¹³⁸Sn in the f7/2–p3/2–p1/2–h9/2–f5/2 shell model with a surface delta force

¹³⁸Sn is modelled as six neutrons outside an inert ¹³²Sn core, in the finite basis of the orbits 1f7/2, 2p3/2, 2p1/2, 0h9/2 and 1f5/2 at ε = 0, 0.9, 1.4, 1.6 and 2 MeV. They interact only through the surface delta force −4πA δ(Ω₁₂), with all radial integrals set to 1 and A = 0.2 MeV. Bound the ground-state energy E, the lowest of 46,735 levels.

Bounds are rounded outwards (lower ones down, upper ones up). Gaps come from the printed numbers, and each set of other percentages is rounded to sum to 100%, counting any unlisted rest.

Some diagonal elements of the interaction V, in MeV:
f7/2–f7/2, J = 0, 2, 4, 6: −0.80, −0.19, −0.09, −0.05
f7/2–p3/2, J = 2…5: −0.41, 0, −0.13, 0
f7/2–p1/2, J = 3, 4: 0, −0.18
p3/2–p3/2, J = 0, 2: −0.40, −0.08
p3/2–p1/2, J = 1, 2: 0, −0.16
p1/2–p1/2, J = 0: −0.20
Between J = 0 pairs in f7/2, p3/2, p1/2, h9/2, f5/2, V ≈ [−0.80, −0.57, −0.40, −0.89, −0.69; −0.57, −0.40, −0.28, −0.63, −0.49; −0.40, −0.28, −0.20, −0.45, −0.35; −0.89, −0.63, −0.45, −1.00, −0.77; −0.69, −0.49, −0.35, −0.77, −0.60].

Average over all determinants of (f7/2)⁶. Pair counts times means of the unrounded V are 15·(−0.114) for f7/2–f7/2. With Σε = 0, this centroid gives E ≤ −1.71.

H is the sum over 15 pairs of V + (ε₁ + ε₂)/5, whose lowest eigenvalues are at least −2.574 (J = 0), −1.718 (J = 2), −1.050 (J = 4) and −0.466 (J = 6). So E ≥ 15·(−2.574) ≥ −38.61. By Yang's bound one pair state holds at most 6·26/(2·30) = 13/5 pairs, so filling the multiplets gives E ≥ (13/5)·(−2.574) + (62/5)·(−1.718) ≥ −28.00.

Minimizing ⟨H⟩ over two-body density matrices that obey necessary conditions gives a lower bound. Coupled to good angular momentum, the matrix has 241 entries. D, Q and G require ⟨O†O⟩ ≥ 0 for O = aa, a†a† and a†a, and T1 and T2 require ⟨O†O + OO†⟩ ≥ 0 for a†a†a† and a†a†a, in blocks labelled by the rank of O. Where a row's optimum clearly violates a block not yet imposed, one is named.
conditions | blocks, largest size | E ≥ | gap | violated eigenvalue | time
D | 9, 11 | −38.607 | 1291% | G(1): −1.1 | 50 ms
DQ | 18, 11 | −38.607 | 1291% | G(1): −1.1 | 0.1 s
DG | 19, 20 | −4.536 | 6.5% | T2(3/2): −0.029 | 0.3 s
DQG | 28, 20 | −4.536 | 6.5% | T2(3/2): −0.029 | 0.4 s
+T1 | 40, 65 | −4.536 | 6.5% | T2(3/2): −0.029 | 4 s
+T2 | 53, 204 | −4.411 | 1.8% | – | 59 s
From above, Hartree–Fock (0.2 s) gives −2.015, seniority 0 (29 states, 50 ms) gives −4.318 and diagonalization (46,735 states, 3 s) gives −4.363. So −4.411 ≤ E ≤ −4.363 MeV, with the lower bound from the +T2 row, whose own certificate isn't printed. Gaps to that upper bound are shares of 2.653 MeV, the trial state's gain below the centroid.

In the trial state, the DQG certificate's squares make up its gap of 0.173 MeV (D 69%, G 31%). Of its 10 G blocks, these matter most. Listed, from unrounded values, are the lowest eigenvalue at the DQ optimum, the MeV lost if the block is dropped, its squares' value in the trial state, and the main transitions in its leading square.
block | eigenvalue | loss | value | transitions
(1) | −1.07 | 1.6 | 0.01 | 30% h9/2→f7/2, 22% h9/2→h9/2, 11% f5/2→p3/2
(3) | −1.07 | 1.2 | 0.02 | 17% h9/2→p3/2, 13% h9/2→h9/2, 10% f5/2→p1/2
(5) | −1.07 | 0.64 | 0.01 | 19% f5/2→f5/2, 15% f5/2→h9/2, 15% h9/2→h9/2
(2) | −0.94 | 0.061 | 0.01 | 24% h9/2→f7/2, 14% f5/2→f7/2, 10% f5/2→h9/2
(4) | −0.94 | 0.058 | 0.01 | 21% h9/2→f7/2, 17% f5/2→f7/2, 13% p1/2→f7/2
(6) | −0.86 | 0.026 | 0.004 | 37% h9/2→f7/2, 35% f5/2→f7/2, 14% h9/2→p3/2
(7) | −1.07 | 0.015 | 0.003 | 41% f5/2→h9/2, 29% h9/2→h9/2, 29% h9/2→f5/2

The orbits' occupations (uncertified), and the number of pairs in the fullest J = 0 state, with I the total spin:
optimum | f7/2 | p3/2 | p1/2 | h9/2 | f5/2 | pairs | ⟨I²⟩
DQ | 2.15 | 0.83 | 0.36 | 1.72 | 0.94 | 15.00 | −352.3
DQG | 4.40 | 0.54 | 0.15 | 0.63 | 0.28 | 2.07 | 0.05
+T1 | 4.40 | 0.54 | 0.15 | 0.63 | 0.28 | 2.07 | 0.05
+T2 | 4.37 | 0.56 | 0.16 | 0.63 | 0.28 | 2.09 | 0.3
Hartree–Fock | 5.87 | 0.13 | <0.001 | 0.002 | 0.005 | 0.72 | 7.8
seniority 0 | 4.24 | 0.60 | 0.17 | 0.70 | 0.30 | 2.19 | 0
diagonalization | 4.33 | 0.58 | 0.16 | 0.66 | 0.28 | 2.14 | 0

The lowest level of each of these spins, with the same H, has these two lower bounds and upper bound:
I | DQG | +T2 | E ≤
0 | −4.54 | −4.40 | −4.36
2 | −4.50 | −4.35 | −3.35
4 | −4.39 | −4.15 | −2.94
6 | −4.19 | −3.78 | −2.77
8 | −3.89 | −3.23 | −1.80
10 | −3.45 | −2.50 | −1.02
Above the I = 0 level, I = 2 lies at 0.01 to 1.05, I = 4 lies at 0.21 to 1.46 and I = 6 lies at 0.58 to 1.63 MeV, and I = 8 and 10 lie above it too.